The best order of 5 unequal ions in a linear harmonic trap

5 classical particles move on the x axis: 2 of kind A (charge q = 1, trap energy 0.5x²), 1 of kind B (charge q = 1, trap energy 0.5x² − 0.1x), 1 of kind C (charge q = 2, trap energy x² + 0.2x) and 1 of kind D (charge q = 4, trap energy 2x²). A pair at distance r adds qq′/r. Find the order in the ground state, and enclose its energy E₀.

Bounds, including the cost of other orders, are rounded outwards (lower ones down, upper ones up), and the closest rival's energy down and its slack up. Percentages come from the printed bounds.

In a fixed order each pair energy is convex in x′ − x, so it lies above its tangent at trial positions, a constant force qq′/r². The particles then decouple. With G the net force on one from the others and the linear term, minimizing kx²/2 − Gx, where k = q, gives E ≥ E_trial − Σ (kx − G)²/(2k) for that whole order. Take ACDAB at −2.4, −1.3, 0.2, 1.5, 2.4. For each later particle, a row gives the distance, the pair energy and the force on that particle.
A₁ | 1.1, 1.8182, 1.6529 | 2.6, 1.5385, 0.5917 | 3.9, 0.2564, 0.0657 | 4.8, 0.2083, 0.0434
C₂ | 1.5, 5.3333, 3.5556 | 2.8, 0.7143, 0.2551 | 3.7, 0.5405, 0.1461
D₃ | 1.3, 3.0769, 2.3669 | 2.2, 1.8182, 0.8264
A₄ | 0.9, 1.1111, 1.2346
particle | G | kx | slack
A₁ | −2.3537 | −2.4 | 0.0011
C₂ | −2.5039 | −2.6 | 0.0023
D₃ | 0.954 | 0.8 | 0.0030
A₄ | 1.4531 | 1.5 | 0.0011
B₅ | 2.3505 | 2.4 | 0.0012
The rows' pair energies sum to 3.8214 + 6.5881 + 4.8951 + 1.1111, and the trap adds 8.1550. The minimum for ACDAB is therefore in [24.5620, 24.5708].

trial for ACDAB | lower | upper | gap/E₀
equal spacing 1.2 from −2.3, matched to the equilibrium | 21.5 | 25.1 | 15%
equilibrium rounded to 0.1 | 24.5620 | 24.5708 | 0.036%
equilibrium rounded to 0.01 | 24.5651 | 24.5670 | 0.0077%
equilibrium rounded to 0.001 | 24.5666225 | 24.5666263 | 1.5×10⁻⁵%

The closest rival, CADAB, taken at −2, −0.98, 0.24, 1.52, 2.41, has the unbalanced forces 0.019, −0.032, 0.031, −0.02, −0.008, so it can't go below its energy less its slack, 24.6331 − 0.0010 = 24.6321. Certifying all 60 orders at their equilibria, in interval arithmetic, took 0.1 s. The table has the lowest 14 and the highest two.
rank | order | spacings | E, at least
1 | ACDAB | 1.10, 1.49, 1.28, 0.89 | 24.5666255
2 | CADAB | 1.02, 1.22, 1.28, 0.89 | 24.6330
3 | ACDBA | 1.10, 1.49, 1.29, 0.87 | 24.6546
4 | CADBA | 1.02, 1.22, 1.28, 0.87 | 24.720
5 | CDAAB | 1.60, 1.19, 0.75, 0.85 | 24.730
6 | CDABA | 1.60, 1.20, 0.75, 0.83 | 24.814
7 | ACADB | 1.07, 0.93, 1.19, 1.48 | 24.815
8 | AACDB | 0.84, 0.94, 1.45, 1.49 | 24.883
9 | CDBAA | 1.60, 1.20, 0.74, 0.84 | 24.888
10 | CAADB | 0.97, 0.71, 1.17, 1.48 | 24.949
11 | CBDAA | 1.02, 1.21, 1.27, 0.87 | 24.969
12 | BCDAA | 1.08, 1.49, 1.27, 0.87 | 25.040
13 | AADCB | 0.87, 1.27, 1.46, 1.14 | 25.066
14 | ACBDA | 1.08, 0.94, 1.18, 1.45 | 25.080
59 | DABAC | 1.16, 0.67, 0.66, 0.92 | 26.70
60 | DBAAC | 1.16, 0.66, 0.66, 0.92 | 26.77
The first equilibrium's energy is at most 24.5666256. So 24.5666255 ≤ E₀ ≤ 24.5666256, and the ground state is ACDAB. Any other order costs at least 0.066 more, about 0.27% of E₀.